Three-photon Rabi model with a Kerr term: can a converged truncation be trusted?

A doublet (σz = ±1, σ₊ = σ₋† = |↑⟩⟨↓|) couples to an untruncated oscillator a. In units of a's quantum,
H = a†a + σz + 0.0075a†²a² + 0.1(a³ + a†³)(σ₊ + σ₋).
Among the states that H connects to |0,↓⟩ (no quanta), the lowest level seems to settle when a few are kept. Is that plateau the sector's ground energy?

Bounds are rounded outwards (lower ones down, upper ones up). Gaps and percentages come from the printed numbers.

a³σ₊ annihilates |0,↓⟩, and a†³σ₊ and a†³σ₋ alternately generate |0,↓⟩, |3,↑⟩, |6,↓⟩, |9,↑⟩, |12,↓⟩, …. In this chain d(n) = ⟨n|H|n⟩ and β(n) = ⟨n−1|H|n⟩², counting sites from 0.
|6j,↓⟩: d(2j) = 6j − 1 + 0.0075(6j)(6j−1) = 0.27j² + 5.955j − 1, β(2j) = 0.01(6j)(6j−1)(6j−2).
|6j+3,↑⟩: d(2j+1) = (6j+3) + 1 + 0.0075(6j+3)(6j+2) = 0.27j² + 6.225j + 4.045, β(2j+1) = 0.01(6j+3)(6j+2)(6j+1).
Thus d = −1, 4.045, 5.225, 10.54, 11.99, 17.575, 19.295, 25.15, … and β = 0, 0.06, 1.2, 5.04, 13.2, 27.3, 48.96, 79.8, ….

Cut after sites 1, 2, 3, 4, 6 and 8, the chain gives the upper bounds −1.01186505, −1.01233313, −1.01236982, −1.01237366, −1.01237431 and −1.01237433.

Further along, a flat wave of alternating sign has about this energy:
n | (d(n) + d(n+1))/2 | β(n+1) | β(n+2) | mean d minus both √β
2 | 7.8825 | 5.04 | 13.2 | 2.00
4 | 14.7825 | 27.3 | 48.96 | 2.56
10 | 38.7225 | 327.36 | 428.4 | −0.0684
20 | 89.4225 | 2382.66 | 2745.6 | −11.8
40 | 231.3225 | 18157.26 | 19530 | −43.2
100 | 981.0225 | 275433.06 | 283723.2 | −76.5
200 | 3310.5225 | 2181666.06 | 2214445.2 | 345
400 | 12019.5225 | 17366532.06 | 17496889.2 | 3669

For any weight q > 0, a link can lower the energy by at most qψ(n)² + (β/q)ψ(n−1)², by a completed square. So H ≥ diag R, with R(n) = d(n) − q(n) − β(n+1)/q(n+1) and q(0) = 0. The weights q(2j) = 0.00625(6j)(6j−1) and q(2j+1) = 0.00625(6j+3)(6j+2) give
R(2j) = 0.27j² + 5.955j − 1 − 0.00625(6j)(6j−1) − 1.6(6j+1) = 0.045j² − 3.6075j − 2.6,
R(2j+1) = 0.27j² + 6.225j + 4.045 − 0.00625(6j+3)(6j+2) − 1.6(6j+4) = 0.045j² − 3.5625j − 2.3925.
So the lowest energy is E ≥ R(80) = −74.9.

Now keep up to 122 sites exact. Positive Schur pivots on those sites prove each lower bound. With S = d(0) − E ≈ 71.9:
last site kept | lower (pivots) | upper (chain cut there) | gap/S | time
15 | −74.9 (tail) | −1.0 | 1.0 | 6 ms
29 | −74.9 (tail) | −9.5 | 0.91 | 8 ms
49 | −74.9 (tail) | −35.7 | 0.55 | 9 ms
71 | −74.9 (tail) | −59.7 | 0.21 | 10 ms
95 | −73.24 | −71.80 | 0.020 | 10 ms
121 | −72.94160 | −72.94110 | 7.0e-6 | 20 ms
(tail): set by the least R further out.

So the plateau is misleading: E lies at least 71.92 below −1.01237433. The last trial state peaks on site 82, |246,↓⟩, with ⟨a†a⟩ ≈ 248 and ⟨σz⟩ ≈ −0.001, where the chain cut after site 8 has ⟨a†a⟩ ≈ 0.00824 and ⟨σz⟩ ≈ −0.995 (uncertified). The first bound is short by 2.7% of S.